Ground-state energy of soft matter in 4 dimensions with the contact repulsion max(0, 1 − r/2)^(3/2)

Identical classical particles lie in 4 dimensions at mean density 1, with the pair energy v(r) = max(0, 1 − r/2)^(3/2). They may coincide. Bound e₀, the infimum of the energy per particle e over all periodic configurations, with any cell and any number of particles in it.

Bounds are rounded outwards (lower ones down, upper ones up) after allowing for numerical error, which can move even a round value. Unless stated otherwise, gaps come from the printed bounds.

Poisson summation gives, for any smooth and rapidly falling radial h,
e = [ĥ(0) − h(0)]/2 + ½ Σ n (v − h)(r) + ½ Σ m ĥ(k),
where n is the mean number of partners at distance r, m ≥ 0 is the Bragg intensity at |k| > 0 (1 for each reciprocal vector of a lattice), and transforms use exp(−2πik·x). The first term is Cohn and Kumar's bound if h ≤ v and ĥ ≥ 0. Numerically v̂(0) = 8.750, and v̂ dips to −0.063 at k = 0.70, so h = v isn't allowed. The D₄ crystal has its first Bragg shell at 1.189, and putting that at the dip would take (1.189/0.70)⁴ = 8.3 particles per site.

The best trial crystal from a wider scan, and four of its rivals, with each pair on a site costing v(0) = 1. Both v and e use the unrounded r, and e covers all shells, with the tail bounded.
crystal | per site | first three r (n) on other sites | v(r) | e, at most
D₄ | 7 | 1.934 (168), 2.736 (168), 3.35 (672) | 0.00595, 0, 0 | 3.500
D₄ | 8 | 2 (192), 2.828 (192), 3.464 (768) | 0, 0, 0 | 3.501
D₄ | 6 | 1.861 (144), 2.632 (144), 3.224 (576) | 0.0183, 0, 0 | 3.817
D₄ | 1 | 1.189 (24), 1.682 (24), 2.06 (96) | 0.258, 0.0635, 0 | 3.86
A₄ | 8 | 1.945 (160), 2.751 (240), 3.369 (480) | 0.00456, 0, 0 | 3.87
Thick alternating slabs of two crystals do better: D₄ with 8 per site (volume 0.96 per particle, e ≤ 3.599) and D₄ with 7 per site (volume 1.06 per particle, e ≤ 3.214). The lever rule gives them 3/5 and 2/5 of the particles, so e₀ ≤ 3.445.

A certificate of degree 3. With x = 0.4πr² and y = πk²/0.4, the transform takes x, x², x³ times e⁻ˣ to 2 − y, 6 − 6y + y², 24 − 36y + 12y² − y³ times 0.4^(−2) e⁻ʸ. So
h = (0.869 − 0.0272x + 0.236x² − 0.0531x³) e⁻ˣ has
ĥ = 0.4^(−2) (0.9562 + 0.5228y − 0.4012y² + 0.0531y³) e⁻ʸ.
Interval arithmetic proves h ≤ v and ĥ ≥ 0. It's nearly tight at r = 0.4 (v = 0.7155, h = 0.7137), r = 1.99 (v = 0.0003536, h = 0.0002353) and k = 0.74 (ĥ = 0.00067). With ĥ(0) = 5.9763 it gives e₀ ≥ 2.55.

Higher degrees, verified in the same way, with the best of five widths. Gaps are relative to the correlation energy, 0.930, by which the upper bound undercuts the 4.375 of uncorrelated particles. The shells (uncertified) are the first with a weight over 0.001 in the relaxed optimum, the cheapest n, m ≥ 0 that obey Poisson's formula to that degree. No configuration need have them.
degree | x/πr² | r (n) | k (m) | lower bound | gap | seconds (for that width)
3 | 0.4 | 0.402 (7.08), 1.988 (201) | 0.736 (21.9) | 2.578 | 93% | 0.05
7 | 0.8 | 0.277 (6.82), 1.988 (197) | 0.729 (23.9), 1.194 (73.4) | 2.775 | 72% | 0.05
15 | 0.8 | 0.252 (1.64), 0.393 (5.76), 1.985 (187) | 0.718 (21.4), 1.185 (53.1) | 2.806 | 69% | 0.08
27 | 0.8 | 0.236 (2.97), 0.446 (4.49), 1.984 (187) | 0.717 (21.3), 1.183 (53.1) | 2.828 | 66% | 0.2
41 | 0.8 | 0.222 (2.53), 0.446 (4.98), 1.984 (186) | 0.717 (21), 1.185 (52.1) | 2.830 | 66% | 0.3
So 2.830 ≤ e₀ ≤ 3.445.

The gap, from unrounded values, shell by shell in the best trial state (within a slab, m is multiplied by its density):
crystal, per site | shell | n or m | share of gap
D₄, 8 | r = 0 | 7 | 20.4%
D₄, 8 | r = 1.98 | 192 | 0.2%
D₄, 8 | k = 0.714 | 25 | under 0.1%
D₄, 8 | k = 1.01 | 25 | 18.0%
D₄, 7 | r = 0 | 6 | 11.6%
D₄, 7 | r = 1.963 | 168 | 1.6%
D₄, 7 | k = 0.721 | 22.6 | 0.1%
D₄, 7 | k = 1.019 | 22.6 | 9.7%
The density difference between the slabs, which is intensity near k = 0, supplies 1.3%. Farther shells supply 37.1%.

The last h also proves e₀ ≥ 3.3005ρ − 0.4705 at every density ρ. If no two particles are closer than r₀, h ≤ v is only needed beyond it, and degree 41 gives e ≥ 2.884 for r₀ = 0.3, e ≥ 3.258 for r₀ = 0.5 and e ≥ 3.470 for r₀ = 0.7. So no configuration that keeps all particles 0.7 apart can reach e₀.